Ground-state energy of soft matter in 3 dimensions with the flat-topped repulsion exp(−r⁶)

Identical classical particles lie in 3 dimensions at mean density 1, with the pair energy v(r) = exp(−r⁶). They may coincide. Bound e₀, the infimum of the energy per particle e over all periodic configurations, with any cell and any number of particles in it.

Bounds are rounded outwards (lower ones down, upper ones up). Unless stated otherwise, gaps come from the printed bounds.

Poisson summation gives, for any smooth and rapidly falling radial h,
e = [ĥ(0) − h(0)]/2 + ½ Σ n (v − h)(r) + ½ Σ m ĥ(k),
where n is the mean number of partners at distance r, m ≥ 0 is the Bragg intensity at |k| > 0 (1 for each reciprocal vector of a lattice), and transforms use exp(−2πik·x). The first term is Cohn and Kumar's bound if h ≤ v and ĥ ≥ 0. Numerically v̂(0) = 3.712, and v̂ dips to −0.20 at k = 0.92, so h = v isn't allowed. The bcc crystal has its first Bragg shell at 1.122, and putting that at the dip would take (1.122/0.92)³ = 1.8 particles per site.

The best trial crystal from a wider scan, and four of its rivals, with each pair on a site costing v(0) = 1. Both v and e use the unrounded r, and e covers all shells, with the tail bounded.
crystal | per site | first three r (n) on other sites | v(r) | e, at most
fcc | 2 | 1.414 (24), 2 (12), 2.449 (48) | 0.000335, <10⁻¹², <10⁻¹² | 0.505
ideal hcp | 2 | 1.414 (24), 2 (12), 2.309 (4) | 0.000335, <10⁻¹², <10⁻¹² | 0.505
bcc | 2 | 1.375 (16), 1.587 (12), 2.245 (24) | 0.00117, 1.13×10⁻⁷, <10⁻¹² | 0.510
bcc | 1 | 1.091 (8), 1.26 (6), 1.782 (12) | 0.185, 0.0183, <10⁻¹² | 0.795
A15 | 1 | 1 (1.5), 1.118 (6), 1.225 (6) | 0.368, 0.142, 0.0342 | 0.805
Thick alternating slabs of two crystals do better: fcc with 2 per site (volume 0.82 per particle, e ≤ 0.5554) and fcc with 1 per site (volume 1.37 per particle, e ≤ 0.1406). The lever rule gives them 37/55 and 18/55 of the particles, so e₀ ≤ 0.420.

A certificate of degree 3. With x = 0.8πr² and y = πk²/0.8, the transform takes x, x², x³ times e⁻ˣ to 1.5 − y, 3.75 − 5y + y², 13.125 − 26.25y + 10.5y² − y³ times 0.8^(−3/2) e⁻ʸ. So
h = (0.997 + 0.109x + 0.181x² − 0.0544x³) e⁻ˣ has
ĥ = 0.8^(−3/2) (1.12525 + 0.414y − 0.3902y² + 0.0544y³) e⁻ʸ.
Interval arithmetic proves h ≤ v and ĥ ≥ 0. It's nearly tight at r = 0 (v = 1.000, h = 0.9970), r = 1.3 (v = 0.008012, h = 0.007963) and k = 1.03 (ĥ = 0.00024). With ĥ(0) = 1.5726 it gives e₀ ≥ 0.28.

Higher degrees, verified in the same way, with the best of five widths. Gaps are relative to the upper bound. The shells (uncertified) are the first with a weight over 0.001 in the relaxed optimum, the cheapest n, m ≥ 0 that obey Poisson's formula to that degree. No configuration need have them.
degree | x/πr² | r (n) | k (m) | lower bound | gap | seconds (for that width)
3 | 0.8 | 0 (0.42), 1.301 (20.8) | 1.03 (14.6) | 0.290 | 31% | 0.08
7 | 0.8 | 0 (0.46), 1.296 (19.7), 2.176 (49.1) | 1.009 (13.5), 1.692 (33.6) | 0.313 | 25% | 0.1
15 | 0.8 | 0 (0.46), 1.296 (19.6), 2.125 (36.9) | 1.006 (13.4), 1.65 (25.2) | 0.316 | 25% | 0.1
27 | 0.8 | 0 (0.46), 1.296 (19.6), 2.123 (36.3) | 1.007 (13.4), 1.649 (24.9) | 0.316 | 25% | 0.3
41 | 1.5 | 0 (0.46), 1.296 (19.6), 2.123 (36.3) | 1.006 (13.4), 1.649 (24.9) | 0.316 | 25% | 0.5
So 0.316 ≤ e₀ ≤ 0.420.

The gap, from unrounded values, shell by shell in the best trial state (within a slab, m is multiplied by its density):
crystal, per site | shell | n or m | share of gap
fcc, 2 | r = 0 | 1 | under 0.1%
fcc, 2 | r = 1.324 | 24 | 5.7%
fcc, 2 | k = 0.925 | 9.76 | 19.2%
fcc, 2 | k = 1.068 | 7.32 | 3.9%
fcc, 1 | r = 1.247 | 12 | 6.8%
fcc, 1 | r = 1.763 | 6 | 3.7%
fcc, 1 | k = 0.982 | 5.84 | 0.4%
fcc, 1 | k = 1.134 | 4.38 | 3.1%
The density difference between the slabs, which is intensity near k = 0, supplies 47.0%. Farther shells supply 10.2%.

The last h also proves e₀ ≥ 0.816ρ − 0.5 at every density ρ. If no two particles are closer than r₀, h ≤ v is only needed beyond it, and degree 41 gives e ≥ 0.336 for r₀ = 0.2, e ≥ 0.363 for r₀ = 0.3 and e ≥ 0.455 for r₀ = 0.5. So no configuration that keeps all particles 0.5 apart can reach e₀.